Ground-state phase diagram of the hard-core lattice gas on the rectangular lattice

The infinite rectangular lattice consists of the integer points (x, y), with metric R² = x² + 2y². Each site has an occupation n = 0 or 1, and H = Σ V nᵢnⱼ − Σ μ nᵢ, counting each pair once, with couplings labelled by symmetry class. No two particles may form a pair of class 1, 2 or 3.

class | R² | example | pairs per site
1 | 1 | (0,0) to (1,0) | 1
2 | 2 | (0,0) to (0,1) | 1
3 | 3 | (0,0) to (1,1) | 2
4 | 4 | (0,0) to (2,0) | 1
6 | 8 | (0,0) to (0,2) | 1

Bound the ground-state energy per site, E₀, for all real V₄, V₆ and μ.

With spatial averages θ = ⟨n⟩ and P = ⟨nᵢnⱼ⟩, the energy per site is E = −μθ + V₄P₄ + V₆P₆. An inequality that holds in every state of a small cluster can be averaged over all the cluster's symmetry images. That makes it a linear constraint on these moments in any configuration, periodic or not. Below, a, b, c, … are the values on a cluster's sites, in order, and brackets give the classes of their pairs.

On the pair a (0,0), b (2,0) [in class 4], L₁ = ⟨b(1−a)⟩ = θ − P₄ ≥ 0.
On (0,0), (0,2) [in class 6], L₂ = ⟨b(1−a)⟩ = θ − P₆ ≥ 0.
On the rectangle a (0,0), b (1,0), c (0,1), d (1,1) [all pairs excluded], only one particle fits, so L₃ = 1 − 4θ ≥ 0.
On a (0,−1), b (−1,0), c (0,0), d (1,0), e (0,1) [ab, ac, ad, bc, be, cd, ce, de excluded; bd in class 4; ae in 6], the integer N = a+b+c+d+e has ⟨N⟩ = 5θ and ⟨N²⟩ = 5θ + 2P₄ + 2P₆, so (N−1)(N−2) ≥ 0 gives L₄ = 1 − 5θ + P₄ + P₆ ≥ 0.

These, with the obvious P₄ ≥ 0 and P₆ ≥ 0, enclose a polytope with 5 vertices. As E is linear, its least value at a vertex bounds E₀ from below.

vertex | k with Lₖ = 0 | θ | P₄ | P₆ | E
I | 1, 2 | 0 | 0 | 0 | 0
II | 1, 2, 3 | 1/4 | 1/4 | 1/4 | (V₄ + V₆ − μ)/4
III | 1, 3, 4 | 1/4 | 1/4 | 0 | (V₄ − μ)/4
IV | 2, 3, 4 | 1/4 | 0 | 1/4 | (V₆ − μ)/4
V | 4 | 1/5 | 0 | 0 | −μ/5

Periodic structures realize these:
I: the empty lattice.
II: particles only at (0,0), with periods (2,0), (0,2) (4-site cell).
III: particles only where 2x + y ≡ 0 mod 4 (4-site cell).
IV: particles only where x + 2y ≡ 0 mod 4 (4-site cell).
V: particles only where 2x − y ≡ 0 mod 5 (5-site cell).

As all 5 are realized, the bound is always exact. A realized vertex is a ground state wherever no adjacent vertex (in brackets) is lower:
I: V₄ + V₆ ≥ μ (II), V₄ ≥ μ (III), V₆ ≥ μ (IV), μ ≤ 0 (V).
II: μ ≥ V₄ + V₆ (I), V₆ ≤ 0 (III), V₄ ≤ 0 (IV).
III: μ ≥ V₄ (I), V₆ ≥ 0 (II), V₆ ≥ V₄ (IV), μ ≥ 5V₄ (V).
IV: μ ≥ V₆ (I), V₄ ≥ 0 (II), V₄ ≥ V₆ (III), μ ≥ 5V₆ (V).
V: μ ≥ 0 (I), 5V₄ ≥ μ (III), 5V₆ ≥ μ (IV).

The last table starts from the box in which each moment has its own range, and admits the Lₖ by cluster size. It counts the region's vertices and those that a structure realizes. The searches whose results were kept took 0.02 s, with candidate clusters and inequalities already listed.

inequalities | vertices | realized | relative volume
none | 8 | 1 | 213
up to 2 sites | 5 | 1 | 71.1
up to 4 sites | 5 | 4 | 1.11
up to 5 sites | 5 | 5 | 1.00